Ising star of five spins with a mode that stretches one bond and shortens another

With Pauli matrices X, Y, Z, and no cut-off on the quanta, whose energy is the unit,
H = h + a†a + gV(a + a†), g = 0.6,
h = 0.5(X₁ + X₂ + X₃ + X₄ + X₅) + 0.5(Z₁Z₂ + Z₁Z₃ + Z₁Z₄ + Z₁Z₅),
V = −Z₁Z₃ + Z₁Z₅.
Enclose the lowest energy E.

Bounds are rounded outwards (lower ones down, upper ones up). Gaps come from the printed numbers.

h has the lowest level −3.039. With |A|² = A†A, dropping |a + gV|² leaves h − 0.36V² ≥ −3.786, where
V² = 2 − 2Z₃Z₅.
The bound ignores the commutators
C = [h, V] = i(Y₁Z₃ + Z₁Y₃ − Y₁Z₅ − Z₁Y₅),
D = [V, C] = −4X₁ − 2(X₃ + X₅) + 4X₁Z₃Z₅,
C†C = 4 + 2(X₁X₃ + X₁X₅ − Y₃Y₅ − Z₃Z₅).

Eigenstates have ⟨[H, Va]⟩ = ⟨(C − V)a − gV²⟩ = 0. Adding cg times this and its adjoint turns the square into |a + g(1 − c)V − gcC|², and leaves h − g²[(1 + c²)V² − c(1 − c)D + c²C†C]. Its lowest level, a lower bound on E for any c, is at least −3.575 at c = 0.1, −3.520 at 0.15, −3.496 at 0.2, −3.502 at 0.25 and −3.537 at 0.3 (near the best of eleven values tried, 20 ms in all). For c = 0.2 the operator is
h − 0.3744V² + 0.0576D − 0.0144C†C = −0.8064 + 0.2696X₁ + 0.5(X₂ + X₄) + 0.3848(X₃ + X₅) + 0.5(Z₁Z₂ + Z₁Z₃ + Z₁Z₄ + Z₁Z₅) − 0.0288(X₁X₃ + X₁X₅ − Y₃Y₅) + 0.7776Z₃Z₅ + 0.2304X₁Z₃Z₅.

The adiabatic bound works with the coordinate q = (a + a†)/2 instead. The zero-point energy of an oscillator of frequency κ gives a†a ≥ (1 − κ²)q² − (1 − κ)/2, and what is left can be minimized at each q. The lowest level of h + 1.2qV is concave in q, so it lies above its chords, and its slope is at most 2.4 in size. At q = 0, ±0.2, …, ±1.4 it is at least −3.04, −3.079, −3.205, −3.433, −3.754, −4.135, −4.552, −4.989. With κ = 0.2 the worst piece is −2.05 − 2.085q + 0.96q² − 0.4, at q ≈ 1.086, so E ≥ −3.583. A finer and wider grid gives −3.579 at κ = 0.2, and a coherent state at q = 1 gives E ≤ −3.134.

Ritz gives −3.213 with 1 quantum, −3.289 with 2, −3.3427 with 4 and −3.349789 with 8. From below, E ≥ x if every 32×32 pivot Fₙ = h + n − x − (n + 1)g²VFₙ₊₁⁻¹V is positive, where a completed square shows Fₙ ≥ n/2 for large n. With that and Ritz at 19 quanta, E is in [−3.3498013, −3.3498012] (70 ms). Relative to the shift from h's level (≈ 0.311) the gaps are 140% (square), 47% (commutator) and 74% (adiabatic).

uncertified means | h | V² | D | C†C
lowest level at c = 0 | −2.76 | 2.84 | 7.83 | 6.48
at c = 0.2 | −2.77 | 2.72 | 6.68 | 6.08
Ritz state, with ⟨a†a⟩ ≈ 0.46 | −2.57 | 2.61 | 4.81 | 6.51

As g varies, with the lower bounds on the left:
g | square | commutator (c) | adiabatic (κ) | E | coherent state
0.15 | −3.069 | −3.056 (0.2) | −3.060 (0.96) | [−3.050, −3.049] | −3.039
0.3 | −3.171 | −3.113 (0.2) | −3.120 (0.85) | [−3.083, −3.082] | −3.039
0.45 | −3.388 | −3.238 (0.2) | −3.240 (0.6) | [−3.160, −3.159] | −3.039
0.6 | −3.786 | −3.496 (0.2) | −3.579 (0.2) | [−3.350, −3.349] | −3.134
0.9 | −5.290 | −4.906 (0.1) | −5.240 (0.1) | [−4.772, −4.771] | −4.756
1.2 | −7.680 | −7.315 (0.05) | −7.720 (0.05) | [−7.234, −7.233] | −7.230